Density-matrix bounds for thionitrous acid (HSNO) as it twists about N–S, (6e, 6o)

The model geometry is planar Cs, with these bond lengths in Å: N–S 1.87; N–O 1.16; S–H 1.35. Angles: O–N–S 116°, H–S–N 90°. Dihedral: H–S–N–O 180°. From there the two halves turn rigidly about N–S, until the dihedral H–S–N–O is θ = 0°, 30°, 60°, 90°, 120°, 150° and 180°. At each point H is the Coulomb Hamiltonian of 6 electrons in the 6 natural orbitals of a singlet CASSCF/cc-pVDZ solution, with 13 inner orbitals kept full. This finite model is defined by its integrals in double precision, and its lower bounds say nothing about the continuum.

Orbitals at 180° (main atomic weights):
1: σ(S–H); S 3p 55%, H 1s 41%
2: σ(N–S); N 2p 50%, S 3p 46%
3: π(N–O); O 2p 58%, N 2p 41%
4: π*(N–O); N 2p 56%, O 2p 41%
5: σ*(N–S); S 3p 46%, N 2p 38%
6: σ*(S–H); H 1s 52%, S 3p 36%

E(θ) is H's lowest singlet eigenvalue, in millihartree (mEh) from −527.325 hartree. The correlation energy will mean its depth below the restricted Hartree–Fock solution of H that is reached from Φ, the closed-shell determinant of these orbitals with most weight in that state. How do the lower bounds hold up along this path, and do MP2 or coupled cluster fall below them?

Energy bounds are rounded outwards (lower ones down, upper ones up), and MP2, CCSD and CCSD(T) energies towards E. The bounds' gaps, and the percentages that follow, come from the printed numbers.

⟨H⟩ is linear in the one- and two-electron density matrices (the moments), so its minimum under conditions that every state obeys is a lower bound, here certified in interval arithmetic. The minimizing moments are called the optimum. With annihilators a, occupations n = a†a and their total N, ⟨B†B⟩ ≥ 0 for any linear combination B of monomials aa (D), a†a† (Q) or a†a (G). For aaa (T1) or a†aa (T2), the three-electron terms cancel in ⟨B†B + BB†⟩ ≥ 0. The moments are spin-invariant, and obey the sum rules ⟨X(N − 6)⟩ = ⟨XS_z⟩ = 0 for X = 1 or a†a.

Full CI gives the trial state Ψ, which is numerically exact, so the gaps below are the lower bounds' own slack.
θ | natural occupations | weight of Φ | correlation energy | E ≤
0° | 1.98 1.94 1.91 0.09 0.06 0.02 | 0.92 | 91.5 | −90.574
30° | 1.98 1.94 1.90 0.10 0.06 0.02 | 0.91 | 92.4 | −88.281
60° | 1.98 1.94 1.90 0.10 0.06 0.02 | 0.91 | 94.0 | −84.252
90° | 1.98 1.94 1.90 0.10 0.06 0.02 | 0.91 | 94.9 | −83.037
120° | 1.98 1.94 1.90 0.10 0.06 0.02 | 0.91 | 94.2 | −85.942
150° | 1.98 1.94 1.90 0.10 0.06 0.02 | 0.91 | 92.8 | −90.351
180° | 1.98 1.94 1.91 0.09 0.06 0.02 | 0.91 | 92.1 | −92.399

Lower bounds, with each gap as a share of the correlation energy:
θ | DQ | DQG | DQG+T1 | DQG+T1+T2
0° | −388 (325%) | −93.98 (3.7%) | −91.270 (0.76%) | −90.684 (0.12%)
30° | −393 (330%) | −92.04 (4.1%) | −89.035 (0.82%) | −88.397 (0.13%)
60° | −404 (340%) | −88.83 (4.9%) | −85.121 (0.92%) | −84.384 (0.14%)
90° | −407 (341%) | −88.16 (5.4%) | −83.948 (0.96%) | −83.181 (0.15%)
120° | −398 (331%) | −90.69 (5.0%) | −86.757 (0.87%) | −86.077 (0.14%)
150° | −380 (312%) | −94.13 (4.1%) | −90.979 (0.68%) | −90.465 (0.12%)
180° | −368 (299%) | −95.65 (3.5%) | −92.916 (0.56%) | −92.499 (0.11%)
mean seconds | 0.1 | 0.2 | 0.4 | 2.3

Next is the DQG optimum, uncertified. An eigenvalue is the least value of a condition's mean square over B with coefficients of norm 1 (– if above −10⁻⁵).
θ | DQG gap | largest difference from Ψ's occupations | T1 eigenvalue | T2 eigenvalue | gap closed by T1
0° | 3.406 | 0.0036 | −0.0051 | −0.0080 | 80%
30° | 3.759 | 0.0044 | −0.0055 | −0.0087 | 80%
60° | 4.578 | 0.0059 | −0.0066 | −0.010 | 81%
90° | 5.123 | 0.0065 | −0.0076 | −0.011 | 82%
120° | 4.748 | 0.0061 | −0.0072 | −0.011 | 83%
150° | 3.779 | 0.0046 | −0.0058 | −0.0099 | 83%
180° | 3.251 | 0.0035 | −0.0081 | −0.019 | 84%

At 90°, where the DQG gap is largest in mEh, Ψ has the leading weights |222000⟩ 0.910, |220200⟩ 0.046, |202020⟩ 0.025 (digits are occupations of that point's natural orbitals, in order). The DQG optimum violates T1, for example on orbitals 2 [σ(N–S)], 3 [π(N–O)], 4 [π*(N–O)] and 5 [σ*(N–S)]. Take B₁ = a₅↓a₅↑a₃↑ and B₂ = a₅↑a₄↓a₂↑ (braces are anticommutators).
rounded mean of | Ψ | DQG
{B₁†, B₁} = n₃↑n₅↑n₅↓ + (1−n₃↑)(1−n₅↑)(1−n₅↓) = 1 − n₃↑ − n₅↑ − n₅↓ + n₃↑n₅↑ + n₃↑n₅↓ + n₅↑n₅↓ | 0.0728 | 0.0686
{B₂†, B₂} = n₂↑n₄↓n₅↑ + (1−n₂↑)(1−n₄↓)(1−n₅↑) | 0.0013 | −0.0003
{B₁†, B₂} = −[n₅↑ + (1−n₅↑)]a†₃↑a†₅↓a₄↓a₂↑ = −a†₃↑a†₅↓a₄↓a₂↑ | 0.0077 | 0.0141
The last column's −0.0003 for B₂ is already impossible, and the cross term makes it worse. For B = B₁ − 3B₂, ⟨B†B + BB†⟩ = 0.0686 − 9×0.0003 − 6×0.0141 = −0.0187, against 0.0383 in Ψ. Alone, this 2×2 block gives E ≥ −87.98, closing 3.5% of the gap.

That optimum also violates T2, for example on orbitals 2 [σ(N–S)], 3 [π(N–O)], 4 [π*(N–O)] and 5 [σ*(N–S)]. Take B₁ = a†₄↓a₅↓a₅↑ and B₂ = a†₃↑a₅↑a₂↑.
rounded mean of | Ψ | DQG
{B₁†, B₁} = (1−n₄↓)n₅↑n₅↓ + n₄↓(1−n₅↑)(1−n₅↓) = n₄↓ − n₄↓n₅↑ − n₄↓n₅↓ + n₅↑n₅↓ | 0.073 | 0.070
{B₂†, B₂} = n₂↑(1−n₃↑)n₅↑ + (1−n₂↑)n₃↑(1−n₅↑) | 0.001 | 0.000
{B₁†, B₂} = −[n₅↑ + (1−n₅↑)]a†₃↑a†₅↓a₄↓a₂↑ = −a†₃↑a†₅↓a₄↓a₂↑ | 0.008 | 0.014
In the last column B₂ has a mean square of about zero, which by Cauchy–Schwarz leaves no room for such a cross term. For B = B₁ − 4B₂, ⟨B†B + BB†⟩ = 0.070 + 16×0.000 − 8×0.014 = −0.042, against 0.025 in Ψ. Alone, this 2×2 block gives E ≥ −87.98, closing 3.5% of the gap.

At 180°, Ψ has the leading weights |222000⟩ 0.913, |220200⟩ 0.044, |202020⟩ 0.026. The DQG optimum violates T1, for example on orbitals 3 [π(N–O)], 4 [π*(N–O)] and 6 [σ*(S–H)]. Take B₁ = a₆↑a₄↓a₄↑ and B₂ = a₆↑a₃↓a₃↑.
rounded mean of | Ψ | DQG
{B₁†, B₁} = n₄↑n₄↓n₆↑ + (1−n₄↑)(1−n₄↓)(1−n₆↑) = 1 − n₄↑ − n₄↓ − n₆↑ + n₄↑n₄↓ + n₄↑n₆↑ + n₄↓n₆↑ | 0.941 | 0.958
{B₂†, B₂} = n₃↑n₃↓n₆↑ + (1−n₃↑)(1−n₃↓)(1−n₆↑) | 0.056 | 0.040
{B₁†, B₂} = [n₆↑ + (1−n₆↑)]a†₄↑a†₄↓a₃↓a₃↑ = a†₄↑a†₄↓a₃↓a₃↑ | −0.209 | −0.211
In the last column the cross term's size exceeds the Cauchy–Schwarz limit √(0.958×0.040) = 0.196. For B = B₁ + 4B₂, ⟨B†B + BB†⟩ = 0.958 + 16×0.040 − 8×0.211 = −0.090, against 0.165 in Ψ. Alone, this 2×2 block gains next to nothing.

That optimum also violates T2, for example on orbitals 1 [σ(S–H)], 3 [π(N–O)] and 4 [π*(N–O)]. Take B₁ = a†₁↓a₄↓a₄↑ and B₂ = a†₁↓a₃↓a₃↑.
rounded mean of | Ψ | DQG
{B₁†, B₁} = (1−n₁↓)n₄↑n₄↓ + n₁↓(1−n₄↑)(1−n₄↓) = n₁↓ − n₁↓n₄↑ − n₁↓n₄↓ + n₄↑n₄↓ | 0.941 | 0.959
{B₂†, B₂} = (1−n₁↓)n₃↑n₃↓ + n₁↓(1−n₃↑)(1−n₃↓) | 0.056 | 0.040
{B₁†, B₂} = [(1−n₁↓) + n₁↓]a†₄↑a†₄↓a₃↓a₃↑ = a†₄↑a†₄↓a₃↓a₃↑ | −0.209 | −0.211
In the last column the cross term's size exceeds the Cauchy–Schwarz limit √(0.959×0.040) = 0.196. For B = B₁ + 4B₂, ⟨B†B + BB†⟩ = 0.959 + 16×0.040 − 8×0.211 = −0.089, against 0.165 in Ψ. Alone, this 2×2 block gains next to nothing.

MP2, CCSD (iterated from the CISD amplitudes) and CCSD(T) are floating-point values for the same H, on the restricted Hartree–Fock solution that Φ relaxes to.
θ | HOMO–LUMO gap (hartree) | MP2 | CCSD | CCSD(T)
0° | 0.72 | −55.9 | −90.34 | −90.482
30° | 0.72 | −53.2 | −88.02 | −88.176
60° | 0.70 | −48.5 | −83.92 | −84.115
90° | 0.70 | −47.0 | −82.66 | −82.879
120° | 0.70 | −50.1 | −85.62 | −85.802
150° | 0.71 | −55.0 | −90.12 | −90.248
180° | 0.71 | −57.3 | −92.204 | −92.315
All the values shown lie above the upper bounds, and so above E.

One point's lower bound and another's upper bound enclose E(90°) − E(180°), which the trial energies put at 9.362.
conditions | at least | at most | width over that
DQG | −88.16 − (−92.399) = 4.239 | −83.037 − (−95.65) = 12.613 | 89%
DQG+T1 | −83.948 − (−92.399) = 8.451 | −83.037 − (−92.916) = 9.879 | 15%
DQG+T1+T2 | −83.181 − (−92.399) = 9.218 | −83.037 − (−92.499) = 9.462 | 2.6%
DQG+T1 proves that 180° is the lowest of these points in this orbital space, whereas DQG cannot rule out 0° or 150°.